A local average in the hard-core lattice gas on a two-dimensional net with coordination 3 and 4

The infinite net has sites A, B, C and D in each cell (x,y). The bonds are A–B, A–C, A–D(0,−1), A–D(1,−1), B–C, B–D, C–D and their translates, where a bare letter means cell 0. Each site holds n = 0 or 1 particles. The Boltzmann weight has a factor (1 − nᵢnⱼ) for each bond and (2/3)^nᵢ for each site. Bound ⟨nᵢ⟩ on site D, averaged over the lattice's symmetries, in any periodic Gibbs state.

Bounds are rounded outwards (lower ones down, upper ones up), and the gaps between them come from the printed numbers.

Averaging over lattice symmetries keeps a state Gibbs. In a Gibbs state any finite set of free sites has Boltzmann probabilities given its boundary (the Dobrushin–Lanford–Ruelle equations), but the boundary's distribution is unknown. So any quantity's average lies between its least and greatest conditional mean, and terms that average to zero by symmetry may be added to it first. The tables give these conditional means, with one boundary state for each distinct row of means, and in each ⟨X⟩ is the wanted average. Boundary states that break an exclusion, or leave the free sites no allowed state, cannot occur and are left out.

Let site 0 = A be free, with the boundary 1 = B, 2 = C, 3 = D(0,−1), 4 = D(1,−1). Take X = n₀ and Y = (n₃ + n₄)/2. By symmetry ⟨X⟩ = ⟨Y⟩.
boundary | odds 0:1 | X | Y | X − (X − Y) | X − (2/7)(X − Y)
0000 | 3:2 | 2/5 | 0 | 0 | 2/7
0001 | 1:0 | 0 | 1/2 | 0.500 | 0.143
0011 | 1:0 | 0 | 1 | 1.000 | 2/7
0100 | 1:0 | 0 | 0 | 0 | 0
X − (X − Y) is least at 0000 and 0100, so ⟨X⟩ ≥ 0. X − (2/7)(X − Y) is greatest at 0000 and 0011, so ⟨X⟩ ≤ 2/7.

Let sites 0 = A and 1 = B be free, with the boundary 2 = C, 3 = D(0,−1), 4 = D(1,−1), 5 = D. Take X = n₀, Y = (n₃ + n₄)/2, V = n₁ and W = n₂. By symmetry ⟨X⟩ = ⟨Y⟩ and ⟨V⟩ = ⟨W⟩.
boundary | odds 00:01:10 | X | Y | V | W | X − (5/13)(X − Y) − (3/22)(V − W) | X − (2/7)(X − Y)
0000 | 3:2:2 | 2/7 | 0 | 2/7 | 0 | 0.137 | 0.204
0001 | 3:0:2 | 2/5 | 0 | 0 | 0 | 0.246 | 2/7
0010 | 3:2:0 | 0 | 1/2 | 2/5 | 0 | 0.138 | 0.143
0011 | 1:0:0 | 0 | 1/2 | 0 | 0 | 0.192 | 0.143
0110 | 3:2:0 | 0 | 1 | 2/5 | 0 | 0.330 | 2/7
0111 | 1:0:0 | 0 | 1 | 0 | 0 | 0.385 | 2/7
1000 | 1:0:0 | 0 | 0 | 0 | 1 | 3/22 | 0
1010 | 1:0:0 | 0 | 1/2 | 0 | 1 | 0.329 | 0.143
1110 | 1:0:0 | 0 | 1 | 0 | 1 | 0.521 | 2/7
X − (5/13)(X − Y) − (3/22)(V − W) is least at 1000, so ⟨X⟩ ≥ 3/22. X − (2/7)(X − Y) is greatest at 0001, 0110 and two other rows, so ⟨X⟩ ≤ 2/7.

Let sites 0 = D(0,−1) and 1 = A be free, with the boundary 2 = A(−1,0), 3 = B(0,−1), 4 = C(0,−1), 5 = B, 6 = C, 7 = D(1,−1). Take X = (n₀ + n₁)/2 and Y = (n₂ + n₇)/2. By symmetry ⟨X⟩ = ⟨Y⟩.
boundary | odds 00:01:10 | X | Y | X − (X − Y) | X − (1/7)(X − Y)
000000 | 3:2:2 | 2/7 | 0 | 0 | 12/49
000001 | 3:0:2 | 1/5 | 1/2 | 0.500 | 0.243
000010 | 3:0:2 | 1/5 | 0 | 0 | 0.171
001001 | 1:0:0 | 0 | 1/2 | 0.500 | 0.071
001010 | 1:0:0 | 0 | 0 | 0 | 0
100001 | 1:0:0 | 0 | 1 | 1.000 | 0.143
X − (X − Y) is least at 000000, 000010 and 001010, so ⟨X⟩ ≥ 0. X − (1/7)(X − Y) is greatest at 000000, so ⟨X⟩ ≤ 12/49.

Let sites 0 = A, 1 = B and 2 = C be free, with the boundary 3 = D(0,−1), 4 = D(1,−1), 5 = D. Take X = n₀, Y = (n₃ + n₄)/2 and V = n₅. By symmetry ⟨X⟩ = ⟨Y⟩ and ⟨Y⟩ = ⟨V⟩.
boundary | odds 000:001:010:100 | X | Y | V | X − (4/13)(X − Y) | X − (2/47)(X − Y) + (7/41)(Y − V)
000 | 3:2:2:2 | 2/9 | 0 | 0 | 2/13 | 0.213
001 | 3:0:0:2 | 2/5 | 0 | 1 | 0.277 | 0.212
010 | 3:2:2:0 | 0 | 1/2 | 0 | 2/13 | 0.107
011 | 1:0:0:0 | 0 | 1/2 | 1 | 2/13 | −0.064
110 | 3:2:2:0 | 0 | 1 | 0 | 0.308 | 411/1927
111 | 1:0:0:0 | 0 | 1 | 1 | 0.308 | 0.043
X − (4/13)(X − Y) is least at 000, 010 and 011, so ⟨X⟩ ≥ 2/13. X − (2/47)(X − Y) + (7/41)(Y − V) is greatest at 110, so ⟨X⟩ ≤ 411/1927.

Using every such identity gives a linear program for the boundary states' probabilities. Each row below adds one set of free sites, which replaces any that it contains. Gaps are relative to |⟨nᵢ⟩|, which is 0.174 at the last row's midpoint.
region added | unknowns | ⟨nᵢ⟩ ≥ | ⟨nᵢ⟩ ≤ | gap | time
each single site | 10 | 0.109 | 0.286 | 102% | 0.01 s
B, C | 9 | 0.109 | 0.286 | 102% | <0.01 s
A, B | 12 | 0.144 | 0.244 | 57% | <0.01 s
D(0,−1), A | 25 | 0.153 | 0.189 | 21% | 0.02 s
A, B, C | 19 | 0.153 | 0.189 | 21% | 0.01 s
A, B, D | 33 | 0.165 | 0.189 | 14% | 0.02 s
A, B, C, D | 20 | 0.165 | 0.189 | 14% | 0.01 s
B(0,−1), C(0,−1), D(0,−1), A, B | 31 | 0.165 | 0.189 | 14% | 0.03 s
B(0,−1), C(0,−1), D(0,−1), A, B, C | 17 | 0.165 | 0.189 | 14% | 0.01 s
A, B, C, D, A(0,1), B(0,1), C(0,1) | 32 | 0.168 | 0.179 | 6.3% | 0.02 s

In row 10, the range is [0.000, 0.401] from one region and its own symmetries alone, [0.166, 0.182] with identities between single sites and [0.168, 0.179] with those between pairs. The largest shifts, in total variation, that each neighbour alone can cause in a site's distribution sum to as much as 4×2/5 = 1.60, so Dobrushin's criterion does not apply. With the weight (2/3)^(nᵢ) changed to w^(nᵢ), row 10 gives [0.131, 0.135] at w = 1/3, [0.153, 0.160] at w = 1/2, [0.177, 0.191] at w = 4/5 and [0.181, 0.197] at w = 7/8.